The zero-point energy of springs on a trigonal bipyramid

Each site has a position x and a momentum p = −i∂/∂x. Enclose the lowest eigenvalue E₀ of
  (a) 2H = Σ pᵢ² + x₁² + x₂² + x₃² + 4x₄² + 4x₅² + (x₁ − x₂)² + (x₁ − x₃)² + (x₁ − x₄)² + (x₁ − x₅)² + (x₂ − x₃)² + (x₂ − x₄)² + (x₂ − x₅)² + (x₃ − x₄)² + (x₃ − x₅)²
  (b) 2H = Σ pᵢ² + x₁² + x₂² + x₃² + x₄² + x₅² + (x₁ − x₂)² + (x₁ − x₃)² + (x₁ − x₄)² + (x₁ − x₅)² + (x₂ − x₃)² + (x₂ − x₄)² + (x₂ − x₅)² + (x₃ − x₄)² + (x₃ − x₅)²
  (c) 2H = Σ pᵢ² + 2x₁² + 2x₂² + x₃² + x₄² + x₅² + (x₁ − x₂)² + (x₁ − x₃)² + 3(x₁ − x₄)² + (x₁ − x₅)² + (x₂ − x₃)² + 3(x₂ − x₄)² + (x₂ − x₅)² + (x₃ − x₄)² + (x₃ − x₅)²

Bounds are rounded outwards (lower ones down, upper ones up), and the rounded matrix W has its diagonal lowered where the proof needs it. Percentages come from the rounded numbers as printed.

(a) The potential is xᵀKx/2, with K = [[5, −1, −1, −1, −1], [−1, 5, −1, −1, −1], [−1, −1, 5, −1, −1], [−1, −1, −1, 7, 0], [−1, −1, −1, 0, 7]]. Dropping the springs gives E₀ ≥ 7/2 = 3.5, and a product of Gaussians gives E₀ ≤ ½Σ√Kᵢᵢ = 3√5/2 + √7 ≤ 5.9999. The exact answer is ½ tr √K, so let W be a rounded, symmetric √K. With A = ∇ + Wx and R = K − W², 2H = A†·A + ΣWᵢᵢ + xᵀRx. If R is diagonally dominant then R ⪰ 0, and ½ tr W is a lower bound. The energy of the state exp(−xᵀWx/2) exceeds that by ¼ tr(RW⁻¹), which is at most (tr R)/(4w) if W ⪰ w > 0.

Take W = [[2, −0.3, −0.3, −0.2, −0.2], [−0.3, 2, −0.3, −0.2, −0.2], [−0.3, −0.3, 2, −0.2, −0.2], [−0.2, −0.2, −0.2, 2.4, 0], [−0.2, −0.2, −0.2, 0, 2.4]].
Then R = [[0.74, 0.03, 0.03, −0.24, −0.24], [0.03, 0.74, 0.03, −0.24, −0.24], [0.03, 0.03, 0.74, −0.24, −0.24], [−0.24, −0.24, −0.24, 1.12, −0.12], [−0.24, −0.24, −0.24, −0.12, 1.12]], whose diagonal dominates by 0.2, 0.2, 0.2, 0.28, 0.28. So E₀ ≥ 5.4. Gershgorin's discs give w = 1, and E₀ ≤ 5.4 + 4.46/(4·1) = 6.515, which does not improve on the earlier upper bound.

Take W = [[2.1, −0.25, −0.25, −0.25, −0.25], [−0.25, 2.1, −0.25, −0.25, −0.25], [−0.25, −0.25, 2.1, −0.25, −0.25], [−0.25, −0.25, −0.25, 2.55, −0.05], [−0.25, −0.25, −0.25, −0.05, 2.55]].
Then R = [[0.34, −0.1375, −0.1375, 0.025, 0.025], [−0.1375, 0.34, −0.1375, 0.025, 0.025], [−0.1375, −0.1375, 0.34, 0.025, 0.025], [0.025, 0.025, 0.025, 0.3075, 0.0675], [0.025, 0.025, 0.025, 0.0675, 0.3075]], whose diagonal dominates by 0.015, 0.015, 0.015, 0.165, 0.165. So E₀ ≥ 5.7. Gershgorin's discs give w = 1.1, and E₀ ≤ 5.7 + 1.635/(4·1.1) = 5343/880 ≤ 6.0716, which does not improve on the earlier upper bound.

Hence 5.7 ≤ E₀ ≤ 5.9999, a gap of 12% of the upper bound on what the springs add (5.9999 − 3.5 = 2.4999). Numerically (uncertified) E₀ ≈ 5.8787, so the lower bound has 60% of the slack.

(b) Now K = [[5, −1, −1, −1, −1], [−1, 5, −1, −1, −1], [−1, −1, 5, −1, −1], [−1, −1, −1, 4, 0], [−1, −1, −1, 0, 4]]. Without springs, E₀ ≥ 5/2 = 2.5, and a product of Gaussians gives E₀ ≤ ½Σ√Kᵢᵢ = 2 + 3√5/2 ≤ 5.3542.

Keeping only the diagonal and the bonds, take W = [[2.1, −0.3, −0.3, −0.3, −0.3], [−0.3, 2.1, −0.3, −0.3, −0.3], [−0.3, −0.3, 2.1, −0.3, −0.3], [−0.3, −0.3, −0.3, 1.8, 0], [−0.3, −0.3, −0.3, 0, 1.8]].
Then R = [[0.23, −0.01, −0.01, −0.01, −0.01], [−0.01, 0.23, −0.01, −0.01, −0.01], [−0.01, −0.01, 0.23, −0.01, −0.01], [−0.01, −0.01, −0.01, 0.49, −0.27], [−0.01, −0.01, −0.01, −0.27, 0.49]], whose diagonal dominates by 0.19, 0.19, 0.19, 0.19, 0.19. So E₀ ≥ 4.95. Gershgorin's discs give w = 0.9, and E₀ ≤ 4.95 + 1.67/(4·0.9) = 1949/360 ≤ 5.4139, which does not improve on the earlier upper bound.

Take W = [[2.1, −0.3, −0.3, −0.3, −0.3], [−0.3, 2.1, −0.3, −0.3, −0.3], [−0.3, −0.3, 2.1, −0.3, −0.3], [−0.3, −0.3, −0.3, 1.9, −0.05], [−0.3, −0.3, −0.3, −0.05, 1.9]].
Then R = [[0.23, −0.01, −0.01, 0.005, 0.005], [−0.01, 0.23, −0.01, 0.005, 0.005], [−0.01, −0.01, 0.23, 0.005, 0.005], [0.005, 0.005, 0.005, 0.1175, −0.08], [0.005, 0.005, 0.005, −0.08, 0.1175]], whose diagonal dominates by 0.2, 0.2, 0.2, 0.0225, 0.0225. So E₀ ≥ 5.05. Gershgorin's discs give w = 0.9, and E₀ ≤ 5.05 + 0.925/(4·0.9) = 3821/720 ≤ 5.3070.

Hence 5.05 ≤ E₀ ≤ 5.3070, a gap of 9.2% of the upper bound on what the springs add (5.307 − 2.5 = 2.807). Numerically E₀ ≈ 5.1742, so the upper bound has 52% of the slack.

(c) Now K = [[8, −1, −1, −3, −1], [−1, 8, −1, −3, −1], [−1, −1, 5, −1, −1], [−3, −3, −1, 8, 0], [−1, −1, −1, 0, 4]]. Without springs, E₀ ≥ 3/2 + √2 ≥ 2.9142, and a product of Gaussians gives E₀ ≤ ½Σ√Kᵢᵢ = 1 + 3√2 + √5/2 ≤ 6.3607.

Keeping only the diagonal and the bonds, take W = [[2.6, −0.3, −0.3, −0.6, −0.3], [−0.3, 2.6, −0.3, −0.6, −0.3], [−0.3, −0.3, 2.1, −0.3, −0.3], [−0.6, −0.6, −0.3, 2.5, 0], [−0.3, −0.3, −0.3, 0, 1.7]].
Then R = [[0.61, 0.02, 0.05, −0.21, 0.11], [0.02, 0.61, 0.05, −0.21, 0.11], [0.05, 0.05, 0.23, 0.02, −0.04], [−0.21, −0.21, 0.02, 0.94, −0.45], [0.11, 0.11, −0.04, −0.45, 0.84]], whose diagonal dominates by 0.22, 0.22, 0.07, 0.05, 0.13. So E₀ ≥ 5.75. Gershgorin's discs give w = 0.8, and E₀ ≤ 5.75 + 3.23/(4·0.8) = 2163/320 ≤ 6.7594, which does not improve on the earlier upper bound.

Take W = [[2.6, −0.3, −0.25, −0.6, −0.25], [−0.3, 2.6, −0.25, −0.6, −0.25], [−0.25, −0.25, 2.05, −0.3, −0.3], [−0.6, −0.6, −0.3, 2.55, −0.1], [−0.25, −0.25, −0.3, −0.1, 1.85]].
Then R = [[0.665, 0.075, −0.1675, −0.19, −0.0975], [0.075, 0.665, −0.1675, −0.19, −0.0975], [−0.1675, −0.1675, 0.4925, 0.05, 0.015], [−0.19, −0.19, 0.05, 0.6775, 0.05], [−0.0975, −0.0975, 0.015, 0.05, 0.3525]], whose diagonal dominates by 0.135, 0.135, 0.0925, 0.1975, 0.0925. So E₀ ≥ 5.825. Gershgorin's discs give w = 0.95, and E₀ ≤ 5.825 + 2.8525/(4·0.95) = 1999/304 ≤ 6.5757, which does not improve on the earlier upper bound.

Hence 5.825 ≤ E₀ ≤ 6.3607, a gap of 16% of the upper bound on what the springs add (6.3607 − 2.9142 = 3.4465). Numerically E₀ ≈ 6.1208, so the lower bound has 55% of the slack.